Sharing out the kinetic energy in H₅⁴⁺ as a piece of the triangular lattice

Nuclei 1–5, each of charge 1, are fixed in the xy plane at (0,0), (2,0), (2,2), (3,1) and (5,1), with x in units of 0.4 and y in units of 0.4√3. An electron in ℝ³, at distances r₁, …, r₅ from them, has H = −½Δ − 1/r₁ − … − 1/r₅ in atomic units. How well do fragments of fewer than 5 nuclei bound its ground energy E from below?

Bounds are rounded outwards (lower ones down, upper ones up). Gaps, and the percentages of them closed, come from the printed bounds.

The point group is Cs, and no two sites are equivalent. The distances are
site | to 1 | to 2 | to 3 | to 4 | to 5
1 | 0 | 0.8 | 1.6 | 1.39 | 2.12
2 | 0.8 | 0 | 1.39 | 0.8 | 1.39
3 | 1.6 | 1.39 | 0 | 0.8 | 1.39
4 | 1.39 | 0.8 | 0.8 | 0 | 0.8
5 | 2.12 | 1.39 | 1.39 | 0.8 | 0

If H is an average of Hamiltonians with charges on fewer sites, E is at least the average of their ground energies, since H's ground state is a trial state for each of these fragments. Single atoms do best with charge 5 each and the weights 1/5, 1/5, 1/5, 1/5 and 1/5, which gives E ≥ −12.5. For more sites, a search with linear programs picks weights, and charges in steps of 0.5. Beyond pairs it skips some sets of sites, favouring the most spread out. Pairs are certified in spheroidal coordinates, larger fragments by Birman–Schwinger.

With nearest-neighbour pairs:
−½Δ − 3/r₁ − 3/r₂ (sites 0.8 apart) ≥ −9.119, weight 1/3
−½Δ − 3/r₃ − 1.5/r₄ (sites 0.8 apart) ≥ −6.463, weight 1/3
−½Δ − 1.5/r₄ − 3/r₅ (sites 0.8 apart) ≥ −6.463, weight 1/3
The charges add up: (1/3)(3) = 1 on {1}; (1/3)(3) = 1 on {2}; (1/3)(3) = 1 on {3}; (1/3)(1.5) + (1/3)(1.5) = 1 on {4}; (1/3)(3) = 1 on {5}. So E ≥ −(1/3)(9.119) − (1/3)(6.463) − (1/3)(6.463) ≥ −7.349.

With all pairs:
−½Δ − 2.5/r₁ − 2.5/r₄ (sites 1.39 apart) ≥ −5.317, weight 2/5
−½Δ − 2.5/r₂ − 2.5/r₃ (sites 1.39 apart) ≥ −5.317, weight 1/5
−½Δ − 2.5/r₂ − 2.5/r₅ (sites 1.39 apart) ≥ −5.317, weight 1/5
−½Δ − 2.5/r₃ − 2.5/r₅ (sites 1.39 apart) ≥ −5.317, weight 1/5
The charges add up: (2/5)(2.5) = 1 on {1}; (1/5)(2.5) + (1/5)(2.5) = 1 on {2}; (1/5)(2.5) + (1/5)(2.5) = 1 on {3}; (2/5)(2.5) = 1 on {4}; (1/5)(2.5) + (1/5)(2.5) = 1 on {5}. So E ≥ −(2/5)(5.317) − (1/5)(5.317) − (1/5)(5.317) − (1/5)(5.317) ≥ −5.317.

With triples:
−½Δ − 1.5/r₁ − 0.5/r₂ − 2/r₄ (sites 0.8, 1.39, 0.8 apart) ≥ −3.868, weight 2/9
−½Δ − 2/r₁ − 1/r₃ − 2/r₄ (sites 1.6, 1.39, 0.8 apart) ≥ −4.838, weight 1/9
−½Δ − 2/r₁ − 1.5/r₄ − 1.5/r₅ (sites 1.39, 2.12, 0.8 apart) ≥ −4.402, weight 2/9
−½Δ − 2/r₂ − 2/r₃ − 1.5/r₅ (sites 1.39, 1.39, 1.39 apart) ≥ −5.038, weight 4/9
The charges add up: (2/9)(1.5) + (1/9)(2) + (2/9)(2) = 1 on {1}; (2/9)(0.5) + (4/9)(2) = 1 on {2}; (1/9)(1) + (4/9)(2) = 1 on {3}; (2/9)(2) + (1/9)(2) + (2/9)(1.5) = 1 on {4}; (2/9)(1.5) + (4/9)(1.5) = 1 on {5}. So E ≥ −(2/9)(3.868) − (1/9)(4.838) − (2/9)(4.402) − (4/9)(5.038) ≥ −4.615.

With quadruples:
−½Δ − 0.5/r₁ − 1/r₂ − 1/r₃ − 1.5/r₄ (sites 0.8, 1.6, 1.39, 1.39, 0.8, 0.8 apart) ≥ −3.812, weight 1/3
−½Δ − 1/r₁ − 1.5/r₂ − 1.5/r₃ − 2/r₅ (sites 0.8, 1.6, 2.12, 1.39, 1.39, 1.39 apart) ≥ −5.163, weight 2/11
−½Δ − 1.5/r₁ − 1.5/r₂ − 2/r₃ − 2/r₅ ≥ −6.172, weight 4/33
−½Δ − 1/r₁ − 1/r₂ − 1.5/r₄ − 1/r₅ (sites 0.8, 1.39, 2.12, 0.8, 1.39, 0.8 apart) ≥ −4.197, weight 7/33
−½Δ − 1.5/r₁ − 1/r₃ − 1/r₄ − 1/r₅ (sites 1.6, 1.39, 2.12, 0.8, 1.39, 0.8 apart) ≥ −3.620, weight 1/11
−½Δ − 2/r₁ − 1/r₃ − 1.5/r₄ − 1.5/r₅ ≥ −5.437, weight 2/33
The charges add up: (1/3)(0.5) + (2/11)(1) + (4/33)(1.5) + (7/33)(1) + (1/11)(1.5) + (2/33)(2) = 1 on {1}; (1/3)(1) + (2/11)(1.5) + (4/33)(1.5) + (7/33)(1) = 1 on {2}; (1/3)(1) + (2/11)(1.5) + (4/33)(2) + (1/11)(1) + (2/33)(1) = 1 on {3}; (1/3)(1.5) + (7/33)(1.5) + (1/11)(1) + (2/33)(1.5) = 1 on {4}; (2/11)(2) + (4/33)(2) + (7/33)(1) + (1/11)(1) + (2/33)(1.5) = 1 on {5}. So E ≥ −(1/3)(3.812) − (2/11)(5.163) − (4/33)(6.172) − (7/33)(4.197) − (1/11)(3.620) − (2/33)(5.437) ≥ −4.507.

All 5 nuclei together, with 10 Sturmian shells each, give −4.3650 ≤ E ≤ −4.3607 in 1.2 s. Gaps are measured from −4.3607.
fragments | site sets tried | lower | gap/(−E) | previous gap closed | added time
atoms | 5 | −12.5 | 187% | – | –
nearest-neighbour pairs | 4 | −7.349 | 69% | 63% | 0.3 s
all pairs | 10 | −5.317 | 22% | 68% | 0.1 s
triples | 7 | −4.615 | 5.8% | 73% | 14 s
quadruples | 4 | −4.507 | 3.4% | 42% | 15 s

By weight, the chosen pairs are 1.39 apart, against 1.25 over all 10 pairs. Searching again without one pair takes −5.317 to −5.564 for {2,3}, −5.551 for {1,4}, −5.447 for {2,5} and −5.447 for {3,5}. The pair bound lets each fragment choose its own state, with these uncertified moments:
state | ⟨−½Δ⟩ | ⟨1/r⟩ at 1 | ⟨1/r⟩ at 2 | ⟨1/r⟩ at 3 | ⟨1/r⟩ at 4 | ⟨1/r⟩ at 5
{1,4}, charges 2.5, 2.5 | 2.82 | 1.63 | – | – | 1.63 | –
{2,3}, charges 2.5, 2.5 | 2.82 | – | 1.63 | 1.63 | – | –
{2,5}, charges 2.5, 2.5 | 2.82 | – | 1.63 | – | – | 1.63
{3,5}, charges 2.5, 2.5 | 2.82 | – | – | 1.63 | – | 1.63
all 5 | 1.6 | 0.893 | 1.33 | 1.10 | 1.61 | 1.01
On average they pay 2.82 of kinetic energy for 8.14 of attraction, where the real state pays 1.6 for 6.0.

The nuclei repel by at least 8.984, so the −7.349 from nearest-neighbour pairs, unlike the atoms' bound, puts this geometry above −0.5, the energy of hydrogen and 4 distant bare nuclei.